Weighted Anderson clusters for a spin-½ Heisenberg strip with three sites, one square and one pendant spin per cell

Each cell n ∈ ℤ has spins aₙ, bₙ and cₙ of length ½ (ħ = 1), and

H = Σₙ [aₙ·bₙ + aₙ·cₙ + cₙ·aₙ₊₂ + aₙ·aₙ₊₁].

Bound the ground-state energy per cell, e, by sharing each coupling among its copies in a finite cluster, equally and then optimally.

Gaps and percentage ranges come from the printed, rounded bounds, and the ranges are rounded outwards (lower ends down, upper ends up).

If the translates of K add up to H, then e is at least K's lowest level. All bounds are verified and rounded outwards. On the consecutive sites c₁, a₂, b₂, c₂, a₃ (written c₁…a₃), equal shares give

K = a₂·b₂ + a₂·c₂ + c₁·a₃ + a₂·a₃.

The sectors of K begin at −1.855 for total spin ½ (5 multiplets), −1.085 for 3/2 (4) and 1 for 5/2 (1). The lowest is a root of 2λ³ + 4λ² − 1. So e ≥ −1.855.

On c₁…c₃, equal shares give

K = (1/2) (a₂·b₂ + a₃·b₃ + a₂·c₂ + a₃·c₃) + c₁·a₃ + a₂·a₃.

The sectors of K begin at −1.586 for total spin ½ (14 multiplets), −1.499 for 3/2 (14), −1.005 for 5/2 (6) and 1 for 7/2 (1). So e ≥ −1.586.

The lowest multiplet has ⟨a₂·b₂⟩ = −0.45 and ⟨a₃·b₃⟩ = −0.29; ⟨a₂·c₂⟩ = −0.45 and ⟨a₃·c₃⟩ = −0.29. To first order, moving part of a positive coupling to a copy with a higher mean raises the level. Optimizing and rounding gives

K = a₃·b₃ + a₃·c₃ + c₁·a₃ + a₂·a₃.

The sectors of K begin at −1.5 for total spin ½, −1.5 for 3/2, −1.5 for 5/2 and 1 for 7/2. So e ≥ −1.5. These shares leave b₂ and c₂ out altogether.

Matrix-product states of bond dimension χ give e ≤ −1.265 (χ = 2), −1.355 (χ = 4), −1.367 (χ = 8), −1.371 (χ = 16) and −1.372 (χ = 32 to 48). For 12 of the 25 clusters tried, picked by their results, the table has the lower bound with equal shares, that level's total spin, and the bound with optimized shares. A gap is the distance to −1.372 as a fraction of |e| ≈ 1.372.

cluster | spins | states | equal shares | total spin | gap | optimized | gap | time
c₁…a₃ | 5 | 32 | −1.855 | ½ | 35% | −1.855 | 35% | 0.01 s
c₁…b₃ | 6 | 64 | −1.769 | 0 | 29% | −1.769 | 29% | 0.01 s
c₁…c₃ | 7 | 128 | −1.586 | ½ | 16% | −1.5 | 9.3% | 0.03 s
c₁…a₄ | 8 | 256 | −1.563 | 1 | 14% | −1.442 | 5.1% | 0.05 s
c₁…b₄ | 9 | 512 | −1.526 | ½ | 11% | −1.442 | 5.1% | 0.08 s
a₁…a₄ | 10 | 1024 | −1.576 | 1 | 15% | −1.438 | 4.8% | 0.2 s
a₁…b₄ | 11 | 2048 | −1.529 | ½ | 11% | −1.437 | 4.7% | 0.4 s
b₁…c₄ | 11 | 2048 | −1.490 | ½ | 8.6% | −1.440 | 5.0% | 0.5 s
c₁…a₅ | 11 | 2048 | −1.510 | ½ | 10% | −1.432 | 4.4% | 0.2 s
c₁…b₅ | 12 | 4096 | −1.487 | 0 | 8.4% | −1.431 | 4.3% | 0.5 s
c₁…c₅ | 13 | 8192 | −1.452 | ½ | 5.8% | −1.418 | 3.4% | 2 s
c₁…a₆ | 14 | 16384 | −1.470 | 1 | 7.1% | −1.407 | 2.6% | 6 s

So −1.407 ≤ e ≤ −1.372. The lower bound comes from the row c₁…a₆, whose shares are listed below. Optimized, c₁…a₄ already beats the −1.452 of 13 spins with equal shares. On c₁…a₅ optimizing gains 0.078. With the rest kept equal, reweighting aₙ·bₙ alone recovers 7% of the unrounded gain; aₙ·cₙ alone, 11%; cₙ·aₙ₊₂ alone, 49%; aₙ·aₙ₊₁ alone, 0.4% (separate gains need not add up).

On c₁…a₆, the rounded shares below, listed from left to right, prove e ≥ −1.407. At the optimum, some state of the lowest level gives all copies of a term one mean. The means are uncertified.

term | copies' means at equal shares | new shares | common mean at the optimum | trial state
aₙ·bₙ | −0.53, −0.40, −0.45, −0.39 | 0.02, 0.33, 0.34, 0.31 | −0.409 | −0.418
aₙ·cₙ | −0.40, −0.35, −0.28, −0.39 | 0.05, 0.36, 0.32, 0.27 | −0.369 | −0.353
cₙ·aₙ₊₂ | −0.40, −0.35, −0.34, −0.60 | 0.29, 0.33, 0.34, 0.04 | −0.372 | −0.353
aₙ·aₙ₊₁ | −0.24, −0.25, −0.25, −0.27 | 0.16, 0.36, 0.34, 0.14 | −0.255 | −0.249

The classical energy is −1, so fluctuations deepen it by 37.2 to 40.7%. Linear spin-wave theory gives −1.3454, above [−1.407, −1.372].

With coupling J on aₙ·aₙ₊₁, the cluster c₁…c₃ has these rounded best shares. The upper bounds use χ ≤ 16.

J | equal-share bound | shares of aₙ·bₙ | aₙ·cₙ | e ≥ | e ≤
0.25 | −1.416 | 0, 1 | 0, 1 | −1.289 | −1.224
0.5 | −1.456 | 0, 1 | 0, 1 | −1.344 | −1.263
1.5 | −1.780 | 0, 1 | 0, 1 | −1.715 | −1.508
2 | −2.024 | 0, 1 | 0, 1 | −1.975 | −1.666